Two-sided bounds on the π ionization energies of 1,2-azaborine

1,2-Azaborine, C₄H₆BN, is the planar ring NH–BH–CH–CH–CH–CH, numbered 1 to 6 in that order. The ring atoms lie on a circle in the yz plane, with z pointing from its centre to N1 and numbers increasing from +z towards +y, and outside bonds are radial. It has N1–B2 = 1.44, B2–C3 = 1.52, C3–C4 = 1.38, C4–C5 = 1.42, C5–C6 = 1.37, C6–N1 = 1.36, N–H = 1.01, B–H = 1.19 and C–H = 1.09 Å. Ĥ is the Coulomb Hamiltonian of 6 π electrons (36 more are frozen) in 6 orbitals: π₁² π₂² π₃² of Hartree–Fock (RHF) in cc-pVDZ, and the 3 virtual π combinations closest to the STO-3G space. Its rounded integrals define a finite-basis problem, not the continuum one. Energies are in eV, with totals counted from E(RHF) = −234.153 Eh. The Fock levels are π₁ −14.50 (47% on N1), π₂ −10.60 (36% on C4), π₃ −8.12 (30% on C3), π₄ 5.78 (30% on C4), π₅ 7.58 (42% on B2) and π₆ 12.46. Percentages are uncertified weights of orbitals on atoms and, below, of vectors in excitations i → a of the RHF determinant (only the largest are listed).

ψ is the lowest of 175 ¹A′ states (in Cs). Bound the vertical ionization energies I₁ ≤ I₂ ≤ …, counted within each symmetry, to ²A″ states of C₄H₆BN⁺ in the same orbitals, with trial spaces of up to n + 1 holes and n particles (1h, 2h1p, …) and sharp floors under higher levels. Bounds are rounded outwards. Widths are taken from the printed bounds; other table entries, intermediate steps and diagnostics use unrounded values.

As exceptions, the intervals for I + ε and comparisons between bounds come from the printed numbers. In the tables, the Ritz value θ₁ is an upper bound, and so is rounded up.

A converged Temple bound fixes ψ's energy at −1.4433. Counted from there, Ritz values θ_j are upper bounds on I_j. Let W be the Gram matrix of their residuals, with W₁₁ = σ₁². Let β_m be level m + 1, rounded down after an untimed diagonalization and proved by a Cholesky factorization, so that I_(m+1) ≥ β_m. If θ_m < β_m, the eigenvalues of the m×m matrix θ_j δ_jk − W_jk/√((β_m − θ_j)(β_m − θ_k)) are lower bounds on I₁ to I_m (Lehmann; Temple for m = 1).

²A″ has 210 states, beginning with 92% π₃ hole, 87% π₂ hole, 67% π₁ hole and 55% π₃² → π₄, and β₁ = 10.21, β₂ = 12.99 and β₃ = 14.83. The bare π₃ hole has θ = 8.123 + 1.443, and 28% of its variance is from 2h1p terms; its largest part is 14% π₂² π₃ → π₄². At 3h2p, θ₁ = 8.284, θ₂ = 10.277, W₁₁ = 1.586, W₂₂ = 2.329 and |W₁₂| = 0.2610. Temple gives I₁ ≥ 8.284 − 1.586/(10.21 − 8.284) ≈ 7.46. For m = 2 the diagonal is 8.284 − 1.586/4.706 = 7.95 and 10.277 − 2.329/2.713 = 9.42, and the coupling 0.2610/√(4.706×2.713) = 0.0730, so I₁ ≥ 7.94 and I₂ ≥ 9.42.
space | size | ms | θ₁ | σ₁ | I₁ ≥ (m = 1) | I₁ ≥ (m = 2) | I₁ ≥ (m = 3) | I₂ without β₁ | I₃ without β₂
1h | 3 | 1 | 9.57 | 5.09 | −30.67 | −21.94 | – | [2.09, 12.05] | ≤ 15.94
2h1p | 30 | 1 | 9.04 | 4.34 | −7.02 | 0.34 | −14.80 | [5.57, 11.12] | [6.06, 14.10]
3h2p | 105 | 2 | 8.29 | 1.26 | 7.46 | 7.94 | 8.02 | [9.71, 10.28] | [10.98, 13.11]
4h3p | 180 | 4 | 8.251 | 0.674 | 8.019 | 8.154 | 8.180 | [10.08, 10.23] | [12.56, 13.02]
5h4p | 207 | 5 | 8.2417 | 0.0642 | 8.2395 | 8.2407 | 8.2409 | [10.2102, 10.2122] | [12.9851, 12.9949]
At 4h3p, m = 3 is 3.3 times as tight as Temple.

The best bounds, including those from β, compare with Koopmans' theorem (ε is the Fock level, as rounded) as follows, for the distinct tabulated levels enclosed to within 2 eV:
state | largest part | I | width/I | Koopmans' −ε | I + ε
1 ²A″ | 92% π₃ hole | [8.2409, 8.2417] | 0.0097% | 8.12 | [0.1209, 0.1217]
2 ²A″ | 87% π₂ hole | [10.2102, 10.2122] | 0.020% | 10.60 | [−0.3898, −0.3878]
3 ²A″ | 67% π₁ hole | [12.99, 12.9949] | 0.038% | 14.50 | [−1.5100, −1.5051]